Slicing a valley into transverse oscillators

A particle in two dimensions has H = −∇² + V with V = 4x⁴ + (2x² + 1/2)²y² (ħ²/2m = 1). E₀ is its lowest energy. Bound E₀ from below by solving for y at fixed x, and from above by a trial state.

Bounds are rounded outwards (lower ones down, upper ones up). Gaps and percentages come from the rounded numbers as printed.

At fixed x the y oscillator has energy at least 2x² + 1/2. So E₀ is at least the lowest level of a particle on the line, for which now V = 4x⁴ + 2x² + 1/2. Its ground state is even, so work on x > 0. For real W(x), integrating ‖ψ′ + Wψ‖² by parts gives H = A†A + U, with A = d/dx + W and U = V + W′ − W² (W(0) = 0 leaves no boundary term). As A†A ≥ 0, E₀ ≥ inf U, and a number lies under U if the difference can be written with no negative term.

With W = ax, U = 4x⁴ + (2 − a²)x² + a + 1/2, and inf U is largest near a = 2.00. For W = 2x,
  W′ = 2 and W² = 4x²
  U = 4x⁴ − 2x² + 5/2
  U − 9/4 = 4x⁴ − 2x² + 1/4 = 4(x² − 1/4)² ≥ 0
so E₀ ≥ 9/4 = 2.25.

With W = bx² + ax, U = (4 − b²)x⁴ − 2abx³ + (2 − a²)x² + 2bx + a + 1/2, and inf U is largest near a = 1.96 and b = 0.563. For W = 5x²/8 + 31x/16,
  W′ = 5x/4 + 31/16 and W² = 25x⁴/64 + 155x³/64 + 961x²/256
  U = 231x⁴/64 − 155x³/64 − 449x²/256 + 5x/4 + 39/16
  U − 39/16 = 231x⁴/64 − 155x³/64 − 449x²/256 + 5x/4 = x(x − 2/3)²(231x/64 + 145/64) + (1/8)x(x − 259/192)² + 511x/32768 ≥ 0
so E₀ ≥ 39/16 > 2.43.

Upper bound, in the plane. Under ψ², let x and y be independent Gaussians with variances α and β, and means 0. The Gaussian has ⟨H⟩ = 1/(4α) + 1/(4β) + 12α² + β(12α² + 2α + 1/4), and α = 1/6 and β = 1/2 give E₀ ≤ 3/2 + 1/2 + 1/3 + 11/24 = 67/24 < 2.80.

So 2.43 ≤ E₀ ≤ 2.80, a gap of 14% of the zero-point energy. Numerically (uncertified) E₀ ≈ 2.695. On the same scale the lower bounds 2.25 and 2.43 miss it by 17% and 9.8%, and the upper by 3.9%. The problem on the line has its level near 2.608, so slicing causes 33% of the best lower bound's miss.